Bottom of the lowest band, from local energies, in a tetragonal lattice with space group P4₂/nmc

A particle in the infinite continuum has H = −∇² + V, where

V = −2 C₁ − C₂
C₁ = sin x sin z − sin y sin z
C₂ = cos 2x cos z − cos 2y cos z

The coordinates are the phases bᵢ·r of the cell's reciprocal basis, so ∇² = ∂x² + ∂y² + 1.5∂z², with energies in units of ħ²b₁²/2m. Reciprocal vectors G = (h, j, l) have integer entries, and |G|² = h² + j² + 1.5l². Bound the least energy E₀, which is measured from V's mean.

Bounds are rounded outwards (lower ones down, upper ones up). Percentages come from the printed numbers.

Term by term V ≥ −(2×2 + 1×2) = −6, and subdividing the cell proves V ≥ v = −4.01. To improve on E₀ ≥ −4.01, write H = (∇ + ∇S)†·(∇ + ∇S) + ε, with S real and periodic. Here ε = V + ∇²S − |∇S|² is the local energy of exp(−S). The first term is nonnegative and annihilates exp(−S), so min ε ≤ E₀ ≤ max ε (Barta).

Build S from C₁ and C₂. Each symmetrized wave C below has −∇²C = tC, so its coefficient in ∇Cᵢ·∇Cⱼ is that in CᵢCⱼ times (tᵢ + tⱼ − t)/2.

wave | t | size at most
C₁ | 2.5 | 2
C₂ | 5.5 | 2
C₃ = sin x sin y | 2 | 1
C₄ = cos 2x + cos 2y | 4 | 2
C₅ = cos 2z | 6 | 1
C₆ = sin x sin 2z + sin y sin 2z | 7 | 2
C₇ = cos 2x cos 2y | 8 | 1
C₈ = sin x sin y cos 2z | 8 | 1
C₉ = cos 2x cos 2z + cos 2y cos 2z | 10 | 2
C₁₀ = cos 2x sin y sin 2z + sin x cos 2y sin 2z | 11 | 2
C₁₁ = cos 2x cos 2y cos 2z | 14 | 1
C₁₂ = sin 3x sin 2z + sin 3y sin 2z | 15 | 2
C₁₃ = cos 4x + cos 4y | 16 | 2
C₁₄ = cos 4x cos 2z + cos 4y cos 2z | 22 | 2

C₁² = 1/2 − C₃ − (1/4) C₄ − (1/2) C₅ + C₈ + (1/4) C₉, so |∇C₁|² = 5/4 − (3/2) C₃ − (1/8) C₄ + (1/4) C₅ − (3/2) C₈ − (5/8) C₉
C₁C₂ = −(1/4) C₆ − (1/2) C₁₀ + (1/4) C₁₂, so ∇C₁·∇C₂ = −(1/8) C₆ + (3/4) C₁₀ − (7/8) C₁₂
C₂² = 1/2 + (1/2) C₅ − C₇ − C₁₁ + (1/4) C₁₃ + (1/4) C₁₄, so |∇C₂|² = 11/4 + (5/4) C₅ − (3/2) C₇ + (3/2) C₁₁ − (5/8) C₁₃ − (11/8) C₁₄

For S = s₁C₁ + s₂C₂, ε has mean −1.25 s₁² − 2.75 s₂², and its terms include C₁ times −2 − 2.5 s₁ and C₂ times −1 − 5.5 s₂.

The coefficients −0.8 and −2/11 would make ∇²S cancel V. Tuned for a term-by-term estimate, S = −0.31 C₁ − 0.18 C₂ gives
ε = −0.209225 − 1.225 C₁ − 0.01 C₂ + 0.14415 C₃ + 0.0120125 C₄ − 0.064525 C₅ + 0.01395 C₆ + 0.0486 C₇ + 0.14415 C₈ + 0.0600625 C₉ − 0.0837 C₁₀ − 0.0486 C₁₁ + 0.09765 C₁₂ + 0.02025 C₁₃ + 0.04455 C₁₄.
The waves add up to at most 3.5844 in size, so E₀ ≥ −3.794.

Tuned for the true minimum, S = −0.46 C₁ − 0.12 C₂ gives
ε = −0.3041 − 0.85 C₁ − 0.34 C₂ + 0.3174 C₃ + 0.02645 C₄ − 0.0709 C₅ + 0.0138 C₆ + 0.0216 C₇ + 0.3174 C₈ + 0.13225 C₉ − 0.0828 C₁₀ − 0.0216 C₁₁ + 0.0966 C₁₂ + 0.009 C₁₃ + 0.0198 C₁₄.
At (π/2, 3π/2, π/2), ε ≈ −1.700, and subdivision proves −1.839 ≤ ε ≤ 1.71 everywhere.

Since min ε is concave in S, it can be maximized numerically, and then proved by subdivision. The listed waves join S in order of their terms' sizes in the last ε above. The shortfall is measured from the upper end of −0.9518 ≤ E₀ ≤ −0.9517, which Ritz's method and a Schur complement give in 627 fully symmetric functions (the ground state is positive, so it has that symmetry).

waves in S | rounded coefficients of C₁, C₂ | E₀ ≥ | relative shortfall | time
C₁ and C₂ | −0.47, −0.11 | −1.839 | 93% | 57 ms
+ C₃, C₈ | −0.59, −0.12 | −1.326 | 39% | 0.3 s
+ C₉, C₁₀, C₁₂ | −0.62, −0.14 | −1.203 | 26% | 0.5 s
+ C₄, C₅, C₆, C₇, C₁₁, C₁₃, C₁₄ | −0.62, −0.15 | −1.147 | 21% | 0.7 s
+ 14 more from the previous row's ε | −0.71, −0.16 | −1.011 | 6.2% | 1.3 s

Add one wave to C₁ and C₂ and optimize again, for six of the twelve others. C₃ with a rounded coefficient of 0.23 gives E₀ ≥ −1.425 (removing 47% of the shortfall), C₅ with −0.063 gives −1.565 (31%), C₈ with 0.061 gives −1.573 (30%) and C₉ with 0.025 gives −1.587 (28%). C₁₀ and C₁₂ each remove little or nothing.

Second-order perturbation theory gives −2²×(1/2)/2.5 − 1²×(1/2)/5.5 ≈ −0.8909, which is provably too high, by about 6.4% of |E₀|.